BeB⁸⁺ at a bond length of 1: a lower bound from the local energy, built term by term

An electron moves around two fixed nuclei on the z axis: A, of charge 5, at z = −0.5, and B, of charge 4, at z = 0.5. The boron nucleus is A, not B. The electron's distances are a from A and b from B. E is the ground-state energy. In atomic units, without the constant Coulomb energy between A and B,
  H = −∇²/2 + V, with V = −5/a − 4/b.
A large variational calculation gives E ≈ −16.6125 (computed), and the continuum starts at 0. The task is to prove a lower bound without a basis set.

Use the prolate spheroidal coordinates λ = a + b and μ = a − b, and let p = λ² − μ², so that λ ≥ 1, −1 ≤ μ ≤ 1 and V = 2μ/p − 18λ/p. The lowest state is unique and has no nodes, so it is a function of λ and μ. With Δ = ∇²,
  |∇λ|² = 4(λ² − 1)/p, |∇μ|² = 4(1 − μ²)/p, ∇λ·∇μ = 0, Δλ = 8λ/p, Δμ = −8μ/p.

The local energy of φ = exp(−S) is
  W = Hφ/φ = V + ΔS/2 − |∇S|²/2.
For any state ψ of this form, integration by parts gives ⟨ψ|H − W|ψ⟩ = ∫|∇ψ − ψ∇φ/φ|²/2 ≥ 0, so E ≥ inf W (Barta's inequality). Here S must be finite inside the region. It may have cusps, but no kink across a surface, which would add a delta function to W. W is concave in the coefficients of S, so optimizing them is a convex problem with one constraint for each configuration, and only a few constraints are active. Adding a multiple of f to S changes W at the rate Δf/2 − ∇S·∇f. It can raise the best bound by at most its coefficient times the sum of these rates, weighted by the active constraints' Lagrange multipliers. Limits are for ε → 0⁺. Where W diverges, the constraint is that its leading coefficient is not negative, and the rates are those of that coefficient. The rates use the printed coefficients. Multipliers and optimized values are only computed. The multipliers add up to 1, apart from those where W diverges, and negligible ones are left out. “Proved” means that W ≥ the bound, with its denominators cleared, was verified rigorously for all configurations by Bernstein subdivision. Proved bounds are rounded down, and the gaps and their percentages come from the bounds and E as printed.

Start with S = αλ + βμ, for which
  W = −2α²(λ² − 1)/p − 2β²(1 − μ²)/p + 2(2α − 9)λ/p + 2(1 − 2β)μ/p.
With β = 0.5 and α = 4.5, E ≥ −41 is proved, which leaves a gap of 24 to the computed E.
At the optimum, the active constraints are:
  (1) λ = 1.5, μ = 1 (on the axis, 0.25 from B): W = −2α² + 4.8α − 3.2β − 20, multiplier 1
  (2) λ = 1, μ = ε − 1 (at A): εW → 2α + 2β − 10, multiplier 4.1
  (3) λ = 1 + ε, μ = 1 (at B): εW → 2α − 2β − 8, multiplier 2.5
Constraint (1) lies on μ = 1, where
  W = −2α² + 2(1 − 2β)/(λ² − 1) + 2(2α − 9)λ/(λ² − 1).

Each new term comes from a scan of simple ones, with constants sized from the variational wave function. Every candidate in turn is added, with all the coefficients roughly optimized, and one is picked by how much of the gap it closes, with a penalty for a long Δf. The other candidates shown are sampled afterwards, favouring those that gain, but leaving out any that beat it or nearly tie. Pairs of the candidates shown are tried too, though some may be skipped. A pair is kept only if it looks clearly better than those tried that include the term picked and have no tiny coefficient. The search also tries dropping a term that it added earlier, or changing any constant in it. These tries are reported only when they are adopted.

Round 1. About 25 candidates are tried for a term γf, including these:
  f = μ⁶, Δf = 24(5μ⁴ − 7μ⁶)/p.
  f = 1/(2 + μ), Δf = (8μ/(2 + μ)² + 8(1 − μ²)/(2 + μ)³)/p.
  f = ln(3 − μ), Δf = (8μ/(3 − μ) − 4(1 − μ²)/(3 − μ)²)/p.
  f = μ²/λ, Δf = 8(1/λ − μ²/λ³ − 3μ²/λ)/p.
  f = μ²/(2 + μ²), Δf = (8(1 − 3μ²)/(2 + μ²) + 8(7μ⁴ − 5μ²)/(2 + μ²)² + 32(μ⁴ − μ⁶)/(2 + μ²)³)/p.
  f = ln(0.5 + λ²), Δf = (8(3λ² − 1)/(0.5 + λ²) + 16(λ² − λ⁴)/(0.5 + λ²)²)/p.
With all the coefficients optimized again:
  f | rates at (1), (2), (3) | weighted sum | best γ | bound
  μ⁶ | −19, −12, −12 | −98 | −0.36 | −22.5
  1/(2 + μ) | 0.36, −2, 0.22 | −7.3 | −4.5 | −21.7
  ln(3 − μ) | 1.6, −0.5, 1 | 2.1 | 16 | −17.4
  μ²/λ | 2.8, −6, −6 | −37 | −1.3 | −19.8
  μ²/(2 + μ²) | −1.4, −0.89, −0.89 | −7.3 | −4.0 | −17.9
  ln(0.5 + λ²) | −15.3, 2.67, 2.67 | 2.3 | no gain (meaning under about 1% of what is left to gain)
Keep ln(3 − μ), so that S = αλ + βμ + γ ln(3 − μ).
With γ = 16, β = 6.45 and α = 2.7, E ≥ −17.43 is proved, which leaves a gap of 0.82.
At the optimum, the active constraints are:
  (1) λ = 1.204, μ = −0.82 (0.19 from A): multiplier 0.91
  (2) λ = 1.207, μ = 0.88 (0.16 from B): multiplier 0.09

Round 2. About 20 candidates are tried for a term δf, including these:
  f = 1/(2 + μ).
  f = μ²/λ.
  f = 1/(1.5 − μ), Δf = (8(1 − μ²)/(1.5 − μ)³ − 8μ/(1.5 − μ)²)/p.
  f = ln(λ), Δf = 4(1/λ² + 1)/p.
  f = ln(λ² + μ²), Δf = 8(2 + λ² + μ²)/(λ² + μ²)².
  f = μ²/(0.5 + μ²), Δf = (8(1 − 3μ²)/(0.5 + μ²) + 8(7μ⁴ − 5μ²)/(0.5 + μ²)² + 32(μ⁴ − μ⁶)/(0.5 + μ²)³)/p.
One more from the sample is left out, because its weighted sum of rates is unreliable.
With all the coefficients optimized again:
  f | rates at (1), (2) | weighted sum | best δ | bound
  1/(2 + μ) | 0.73, 0.50 | 0.71 | 0.58 | −17.06
  μ²/λ | 1.8, −3.0 | 1.4 | 0.10 | −17.27
  1/(1.5 − μ) | 0.21, −4.1 | −0.18 | no gain
  ln(λ) | −0.84, −1.0 | −0.85 | −0.16 | −17.27
  ln(λ² + μ²) | −0.48, −3.3 | −0.73 | −0.22 | −17.27
  μ²/(0.5 + μ²) | −1.0, −2.6 | −1.1 | −0.38 | −16.98
Keep μ²/(0.5 + μ²), so that S = αλ + βμ + γ ln(3 − μ) + δμ²/(0.5 + μ²).
With δ = −0.38, γ = 14.4, β = 5.88 and α = 2.63, E ≥ −16.99 is proved, which leaves a gap of 0.38.
At the optimum, the active constraints are:
  (1) λ = 1.208, μ = −0.85 (0.18 from A): multiplier 0.78
  (2) λ = 1.21, μ = −0.2 (0.51 from A): multiplier 0.19
  (3) λ = 1.2, μ = 0.92 (0.14 from B): multiplier 0.03

Round 3. About 20 candidates are tried for a term ηf, including these:
  f = 1/(2 + μ).
  f = ln(λ).
  f = ln(0.5 + λ), Δf = (8λ/(0.5 + λ) − 4(λ² − 1)/(0.5 + λ)²)/p.
  f = ln(5 + λ²), Δf = (8(3λ² − 1)/(5 + λ²) + 16(λ² − λ⁴)/(5 + λ²)²)/p.
  f = μ²/λ.
  f = 1/(1.5 − μ).
With all the coefficients optimized again:
  f | rates at (1), (2), (3) | weighted sum | best η | bound
  1/(2 + μ) | 0.18, 1.7, 0.62 | 0.48 | 0.28 | −16.87
  ln(λ) | −0.85, −0.47, −0.79 | −0.78 | −0.17 | −16.85
  ln(0.5 + λ) | −0.43, −0.24, −0.34 | −0.39 | −0.35 | −16.84
  ln(5 + λ²) | 0.21, 0.099, 0.36 | 0.19 | 0.67 | −16.85
  μ²/λ | 0.77, 3.5, −5.4 | 1.1 | 0.072 | −16.92
  1/(1.5 − μ) | 0.31, −0.79, −9.3 | −0.19 | −0.15 | −16.96
Keep ln(0.5 + λ), so that S = αλ + βμ + γ ln(3 − μ) + δμ²/(0.5 + μ²) + η ln(0.5 + λ).
With η = −0.35, δ = −0.38, γ = 14.3, β = 5.835 and α = 2.847, E ≥ −16.85 is proved, which leaves a gap of 0.24.
At the optimum, the active constraints are:
  (1) λ = 1.376, μ = −0.85 (0.26 from A): multiplier 0.55
  (2) λ = 1.35, μ = −0.2 (0.58 from A): multiplier 0.24
  (3) λ = 1, μ = −0.85 (between A and B, 0.075 from A): multiplier 0.17
  (4) λ = 1.338, μ = 0.92 (0.21 from B): multiplier 0.04
Constraint (3) lies on λ = 1, where
  W = 2(6α + 4η − 27)/(3(1 − μ²)) + 2(1 − 2β)μ/(1 − μ²) − 8δμ²/((1 − μ²)(0.5 + μ²)) + 8δμ⁴/((1 − μ²)(0.5 + μ²)²) + 4γμ/((1 − μ²)(3 − μ)) + 4δ/(0.5 + μ²) − 20δμ²/(0.5 + μ²)² + 16δμ⁴/(0.5 + μ²)³ − 2γ/(3 − μ)² − 2(β + 2δμ/(0.5 + μ²) − 2δμ³/(0.5 + μ²)² − γ/(3 − μ))².

Round 4. Try other constants in the term μ²/(0.5 + μ²), written as μ²/(k + μ²):
  k = 0.1: −17.181
  k = 0.2: −17.064
  k = 1: −16.779
  k = 3: −17.011
Keep k = 1, so that S = αλ + βμ + γ ln(3 − μ) + δμ²/(1 + μ²) + η ln(0.5 + λ).
With η = −0.35, δ = −0.7, γ = 12.5, β = 5.175 and α = 2.84, E ≥ −16.782 is proved, which leaves a gap of 0.17.

So far, S = 2.84λ + 5.175μ + 12.5 ln(3 − μ) − 0.7μ²/(1 + μ²) − 0.35 ln(0.5 + λ)
gives E ≥ −16.782. The gap is 0.70% of the first one, and 1.0% of the binding energy. Optimized, all the terms give −16.779, and leaving out one that was added earlier would give:
  without ln(3 − μ): −20.3
  without μ²/(1 + μ²): −17.26

The search went further. Those steps are left out, as each gained little or was not proved, but they did lead to a better bound. The best one proved is E ≥ −16.725, which leaves a gap of 0.11, and comes from
  S = 2.834λ + 4.8804μ + 9.56 ln(3 − μ) − 0.55μ²/(1 + μ²) − 0.35 ln(0.5 + λ) + 0.9 ln(1.5 − μ) − 0.046μ²/(0.2 + μ²) + 0.003μ⁶.